Second-order perturbation theory made rigorous: a lower bound on the ⁴S° energy of Hf⁶⁷⁺

In Hf⁶⁷⁺, N = 5 electrons move around a fixed nucleus of charge Z = 72. In atomic units their nonrelativistic Hamiltonian is H = Σ h_i + Σ 1/r_ij, with h = −½∇² − Z/r and the second sum over the 10 pairs. We bound E, the lowest energy with total spin S = 3/2, orbital angular momentum L = 0 and odd parity, in the continuum and not just in a basis set. H conserves those and the z components of S and L, so we fix them all. States and levels of H always mean those of this sector. Working is shown rounded, but the final bounds have been verified in interval arithmetic from the exact integrals. Bounds on E are rounded outwards, and the windows between them come from the printed numbers. Some other working uses unrounded values, so its last digits may not match, and a number printed as zero may only be small.

Shells and pairs
The levels of h are −Z²/2n², which is −2592 for the K shell (1s) and −648 for the L shell (2s and 2p). Call everything orthogonal to them external, or X. There h ≥ −Z²/18 = −288.0. The lowest occupation of the shells is K²L³, with a one-electron energy of −(11/8)Z² = −7128. Its only ⁴S° term comes from the configuration 1s² 2p³. Call it Φ. Here are the hydrogenic pair states ψ, with the mean number of pairs that Φ has in each. The last column is the squared norm of the part of ψ/r₁₂ in which both electrons are external.
pair | number | ⟨r₁₂⟩ | ⟨1/r₁₂⟩ | both external
1s² ¹S | 1 | 0.03038 | 45.00 | 993
1s2s ¹S | 0 | 0.08570 | 16.69 | –
1s2s ³S | 0 | 0.08697 | 13.53 | –
1s2p ¹P° | 3/2 | 0.07095 | 18.71 | 97.9
1s2p ³P° | 9/2 | 0.07474 | 16.25 | 22.7
2s² ¹S | 0 | 0.1176 | 10.83 | –
2s2p ¹P° | 0 | 0.09342 | 13.78 | –
2s2p ³P° | 0 | 0.1237 | 9.562 | –
2p² ¹S | 0 | 0.09489 | 15.61 | –
2p² ³P | 3 | 0.1003 | 11.81 | 18.7
2p² ¹D | 0 | 0.09811 | 13.33 | –
The pairs 2s² ¹S and 2p² ¹S have the same symmetry. The element between them is 0.02622 for r₁₂.

The upper bound
Summed over the pairs, the repulsion is 45.00 + (3/2)·18.71 + (9/2)·16.25 + 3·11.81 = 181.6, so the hydrogenic state has the energy −6946.4. With Z − q in place of Z in its orbitals, it has −(11/8)(Z² − q²) + 2.523(Z − q). That is least at q = 0.917, and gives E ≤ −6947.5. Hydrogenic orbitals with the separate charges 71.6 for 1s and 69.7 for 2p give E ≤ −6948.4.

Floors under the other states
Bazley's inequality says that 1/r₁₂ ≥ Π(Π r₁₂ Π)⁻¹Π for any projector Π on pair states. For each pair we may choose Π according to where the other electrons are, since that commutes with everything that acts on the pair. Take Π to project on the KK, KL or LL pair states, whichever makes the number of K electrons 2. The resulting Hamiltonian conserves the occupation of the shells. With two K electrons, each pair within the K and L shells keeps a repulsion of 1/⟨r₁₂⟩. The exception is 2s² ¹S with 2p² ¹S, whose 2 × 2 matrix has to be inverted. That gives them 9.064 and 11.23, with −2.504 between them. All other pairs keep nothing.

In K²L²X, the K and L electrons must have spin 1. Of such terms, 1s² 2s 2p ³P° keeps the least repulsion, 32.91 + (1/2)·11.67 + (3/2)·11.50 + (1/2)·14.09 + (3/2)·13.38 + 8.084 = 91.2. In the same way, each other occupation that occurs in the sector has a floor under its energy.
occupation | one-electron energy ≥ | lowest term | repulsion kept | floor
K²L²X | −6768.0 | 1s² 2s 2p ³P° | 91.2 | −6676.8
K²LX² | −6408.0 | 1s² 2s ²S | 56.0 | −6352.0
KL⁴ | −5184.0 | – | 0 | −5184.0
KL³X | −4824.0 | – | 0 | −4824.0
KL²X² | −4464.0 | – | 0 | −4464.0
L⁵ | −3240.0 | – | 0 | −3240.0
L⁴X | −2880.0 | – | 0 | −2880.0
L³X² | −2520.0 | – | 0 | −2520.0
Of the remaining occupations that symmetry doesn't rule out, K²X³ has the lowest floor, −6015.1.
Φ itself keeps a repulsion of 144.2, for an energy of −6983.8. So far, then, E ≥ −6983.9.

Treating Φ exactly
We needn't give up any repulsion in Φ. Let μ = ⟨Φ|H|Φ⟩ = −6946.4, and let R = (H − μ)Φ be the residual. Divide the states orthogonal to Φ into parts, such that H is at least the operator that equals μ + g_c on part c, and let w_c be the squared norm of R in that part. For a state aΦ + Σ χ_c, completing the square in each χ_c gives
⟨H − μ + x⟩ ≥ x|a|² + Σ [2 Re(a⟨χ_c|R⟩) + (x + g_c)|χ_c|²] ≥ [x − Σ w_c/(x + g_c)]|a|².
So E ≥ μ − x whenever every x + g_c is positive and x ≥ Σ w_c/(x + g_c). This is the Feshbach–Schur, or Löwdin, bound. Each gap g_c is a floor less μ.

Since Φ is an eigenstate of Σ h_i, R is just the part of (Σ 1/r_ij)Φ that is orthogonal to Φ. Its weight in KL²X² is (3/2)·97.9 + (9/2)·22.7 = 249. Its weight in K²L²X can be estimated from the spherical mean Y(r) of the potential that an outer electron feels from the others. The external part of Y times its orbital has a squared norm of ⟨Y²⟩ less the part within K and L, which is 4235 − 3736 = 499 for 2p. That adds up to 1497 over the outer electrons, and with exchange and the other moves it is 1187. Its whole squared norm is the variance σ² = 3172, and the lowest gap is g = 269.6. Temple's inequality would give x = σ²/g = 11.8. Our inequality with a single part needs x(x + 269.6) = 3172, or x = 11.3. But not all of R lies at the lowest floor. With one part for each occupation, x = 5.1:
part | weight w | gap g | w/(x + g)
K²L²X | 1187 | 269.6 | 4.3
K²LX² | 56.1 | 594.4 | 0.1
KL⁴ | 194 | 1762 | 0.1
KL³X | 446 | 2122 | 0.2
KL²X² | 249 | 2482 | 0.1
L⁵ | 2.50 | 3706 | 0.0
L⁴X | 45.0 | 4066 | 0.0
L³X² | 993 | 4426 | 0.2

Step 1
We can divide a part further by the hydrogenic shell n of its external electrons, counting the continuum as n = ∞. Beyond shell n, each has h ≥ −Z²/2(n + 1)². At each step we try separating the next shell wherever we can, as far as n = 4 for one external electron and n = 3 for two.

The Hamiltonian H′ behind the floors discards D = H − H′ ≥ 0, whose mean in Φ is Δ = 181.6 − 144.2 = 37.5. With P = |Φ⟩⟨Φ|, our bound amounts to dropping (1 − P)D(1 − P). If we drop (1 − τP)D(1 − τP) instead, R is multiplied by τ, and Φ loses (1 − τ)²Δ. Writing s = Σ w_c/(x + g_c), the condition becomes x ≥ (1 − τ)²Δ + τ²s, which at the best τ is x ≥ sΔ/(s + Δ).

Of the six divisions that we try, we list the best two.
try | x falls by
separate n = 3 in K²L²X | 0.9
separate n = 3 in K²LX² | 0.0
use the discarded repulsion | 0.6
So we separate n = 3 in K²L²X. Then x = 4.2, with:
part | weight w | gap g | w/(x + g)
K²L²X with n = 3 for X | 379 | 269.6 | 1.4
K²L²X with n ≥ 4 for X | 808 | 395.6 | 2.0

Step 2
The floors don't need any repulsion in Φ. So where Π would put a pair's electron back in the L shell to make K²L³, we can instead project on pairs with that electron in shell n = 3. The largest eigenvalue of r₁₂ is under 13.62/Z with a K partner and 16.81/Z with an L partner, so that shell's floor in K²L²X rises by 72(2/13.62 + 2/16.81) = 19.1. But Φ then keeps only its KK repulsion, so Δ grows to 148.7.

Of the six divisions that we try, we list the best one.
try | x falls by
separate n = 4 in K²L²X | 0.2
let the n = 3 electron of K²L²X feel the repulsion | 0.1
use the discarded repulsion | 0.4
So we use the discarded repulsion. Then x = 3.7, with s = 4.2.

Step 3
Of the six divisions that we try, we list the best three.
try | x falls by
separate n = 4 in K²L²X | 0.2
separate n = 3 in K²LX² | 0.0
separate n = 3 in L³X² | 0.0
let the n = 3 electron of K²L²X feel the repulsion | −0.2
We keep a try only if it lowers x by at least 0.2, before rounding. Here none does, so we stop.

The proof
Take x = 3.8. The lowest gap of any state is 269.6, so every x + g_c is positive, and Σ w_c/(x + g_c) = 379.26/273.36 + 807.68/399.36 + 56.100/598.16 + 193.75/1766.2 + 445.69/2126.2 + 249.07/2486.2 + 2.4972/3710.2 + 45.020/4070.2 + 993.17/4430.2 = 4.16. With Δ = 37.45, that makes sΔ/(s + Δ) = 3.74 ≤ x. So E ≥ μ − 3.8, with μ ≥ −6946.4.

Result
−6950.2 ≤ E ≤ −6948.4. The window of 1.8 is 0.99% of the hydrogenic state's repulsion, where Bazley's inequality alone left 35.5. For comparison, we try the hydrogenic states of six other terms, each at its best q. Five come out below our window, and the highest of those is 1s² 2s 2p² ²P. It has a repulsion of 2.477Z, so with q = 0.901 its energy is at most −6950.7. That proves that the lowest ⁴S° state lies at least 0.5 above the lowest ²P state.